Li²⁺ in a spherical cavity with a harmonic potential: hypervirial bounds

In atomic units, H = −½∇² − 3/r + 32r² acts in the 3D continuum region r < 0.5, with ψ = 0 at r = 0.5. Use moments of the density to locate E, the lowest level with ℓ = 1, and its force on the wall at r = R = 0.5, meaning −∂E/∂R at fixed potential. Levels are counted within that sector.

Bounds, including intermediate ones, are rounded outwards (lower ones down, upper ones up), and the e at which the search starts is rounded down. Gaps come from the printed numbers.

With r = ½x and e = ½E, u = r × (radial function) obeys −u″ + Qu = eu, where Q = 2/x² − 3/x + 4x². Let ∫u² dx = 1 and w = u′(1)². For g(0) = 0, the commutator with g∂ + ∂g gives ⟨Dg⟩ = g(1)w, where Dg = ½g‴ + 2(e − Q)g′ − Q′g. So
  g = x: w = 2e + 3⟨1/x⟩ − 16⟨x²⟩
  g = x²: w = 4e⟨x⟩ − 4⟨1/x⟩ + 9 − 24⟨x³⟩
  g = x³: w = 6e⟨x²⟩ − 5 + 15⟨x⟩ − 32⟨x⁴⟩
  g = x⁴: w = 8e⟨x³⟩ + 21⟨x²⟩ − 40⟨x⁵⟩
  g = x⁵: w = 10e⟨x⁴⟩ + 14⟨x²⟩ + 27⟨x³⟩ − 48⟨x⁶⟩
  g = x⁶: w = 12e⟨x⁵⟩ + 40⟨x³⟩ + 33⟨x⁴⟩ − 56⟨x⁷⟩
  g = x⁷: w = 14e⟨x⁶⟩ + 81⟨x⁴⟩ + 39⟨x⁵⟩ − 64⟨x⁸⟩
  g = x⁸: w = 16e⟨x⁷⟩ + 140⟨x⁵⟩ + 45⟨x⁶⟩ − 72⟨x⁹⟩
If Dg > 0 inside and g(1) ≤ 0, the two sides have opposite signs, so no level has that e. Dg is linear in e, so checking two energies excludes all between. The windows below are placed knowing the levels, from local-energy bounds.

The term 32r² is at least 0. Removing the wall at r = 0.5 lowers every level, to the Coulomb level n = 1 + 1 = 2, so E ≥ −3²/(2·2²) = −1.125. The search therefore starts at e = −1.

g = 2x − 5x² + 3x³ has g(1) = 0 and
  x·Dg = e(4x − 20x² + 18x³) + 26 − 60x + 45x² − 32x³ + 120x⁴ − 96x⁵.
At e = −1 that is 26 − 64x + 65x² − 50x³ + 120x⁴ − 96x⁵, whose coefficients of x^j(1 − x)^(5 − j) are 26, 66, 69, 21, 89, 1.
At e = 7 that is 26 − 32x − 95x² + 94x³ + 120x⁴ − 96x⁵, which stays above 0.97 on 0 < x < 1, coming closest near x = 0.61.
This excludes −1 ≤ e ≤ 7.

g = 2x + x² − 10x³ + 7x⁴ has g(1) = 0 and
  x·Dg = e(4x + 4x² − 60x³ + 56x⁴) + 2 + 59x − 150x² + 115x³ − 24x⁴ + 320x⁵ − 280x⁶.
At e = 7 that is 2 + 87x − 122x² − 305x³ + 368x⁴ + 320x⁵ − 280x⁶, which stays above 1.9 on 0 < x < 1, coming closest near x = 0.
At e = 9 that is 2 + 95x − 114x² − 425x³ + 480x⁴ + 320x⁵ − 280x⁶, which stays above 0.11 on 0 < x < 1, coming closest near x = 0.61.
This excludes 7 ≤ e ≤ 9.

g = x + 7x³ − 33x⁴ + 38x⁵ − 13x⁶ has g(1) = 0 and
  x·Dg = e(2x + 42x³ − 264x⁴ + 380x⁵ − 156x⁶) + 3 − 35x + 105x² − 177x³ + 506x⁴ − 653x⁵ + 1320x⁶ − 1824x⁷ + 728x⁸.
At e = 9 that is 3 − 17x + 105x² + 201x³ − 1870x⁴ + 2767x⁵ − 84x⁶ − 1824x⁷ + 728x⁸, which stays above 2.3 on 0 < x < 1, coming closest near x = 0.08.
At e = 11 that is 3 − 13x + 105x² + 285x³ − 2398x⁴ + 3527x⁵ − 396x⁶ − 1824x⁷ + 728x⁸, which stays above 0.43 on 0 < x < 1, coming closest near x = 0.56.
This excludes 9 ≤ e ≤ 11.

g = 2x + x² − 97x³ − 215x⁴ + 2123x⁵ − 4095x⁶ + 3147x⁷ − 866x⁸ has g(1) = 0 and
  x·Dg = e(4x + 4x² − 582x³ − 1720x⁴ + 21230x⁵ − 49140x⁶ + 44058x⁷ − 13856x⁸) + 2 + 494x − 1455x² + 25175x³ − 106503x⁴ + 122876x⁵ + 10093x⁶ − 140874x⁷ + 229320x⁸ − 201408x⁹ + 62352x¹⁰.
At e = 25 that is 2 + 594x − 1355x² + 10625x³ − 149503x⁴ + 653626x⁵ − 1218407x⁶ + 960576x⁷ − 117080x⁸ − 201408x⁹ + 62352x¹⁰, which stays above 1.9 on 0 < x < 1, coming closest near x = 0.
At e = 33 that is 2 + 626x − 1323x² + 5969x³ − 163263x⁴ + 823466x⁵ − 1611527x⁶ + 1313040x⁷ − 227928x⁸ − 201408x⁹ + 62352x¹⁰, which stays above 1.9 on 0 < x < 1, coming closest near x = 0.
This excludes 25 ≤ e ≤ 33.

Local-energy bounds show that the lowest level is the only one between e = 11 and 25, with the next Δ ≈ 38.0 higher. For each degree of g, linear programs extend chains of excluded windows inwards from those two values until the steps become small, each aimed part of the way to the known level and checked exactly. On what is left, any g with g(1) = 1 puts w between the extremes of Dg.
degree | new windows | e ≥ | e ≤ | gap/Δ | w ≥ | w ≤ | seconds
4 | 0 | 11 | 25 | 0.37 | 22 | 52 | 0.07
6 | 3 | 12 | 25 | 0.34 | 24 | 51 | 0.1
8 | 14 | 15.5 | 17.2 | 0.045 | 31.2 | 34.5 | 0.4
10 | 11 | 15.86 | 16.01 | 0.0039 | 31.94 | 32.24 | 0.4
12 | 17 | 15.9540 | 15.9614 | 1.9e-4 | 32.125 | 32.141 | 0.7
14 | 18 | 15.95629 | 15.95640 | 2.9e-6 | 32.12981 | 32.13008 | 0.9
The best of these give 31.91258 ≤ E ≤ 31.91280, and the force w/(2R³) = w/0.25 lies between 128.5192 and 128.5204.

The eigenfunction has e ≈ 15.96, ⟨1/x⟩ ≈ 1.943, ⟨x⟩ ≈ 0.5702 and ⟨x²⟩ ≈ 0.3507 (uncertified), so the first relation reads w ≈ 31.92 + 5.83 − 5.61 ≈ 32.1.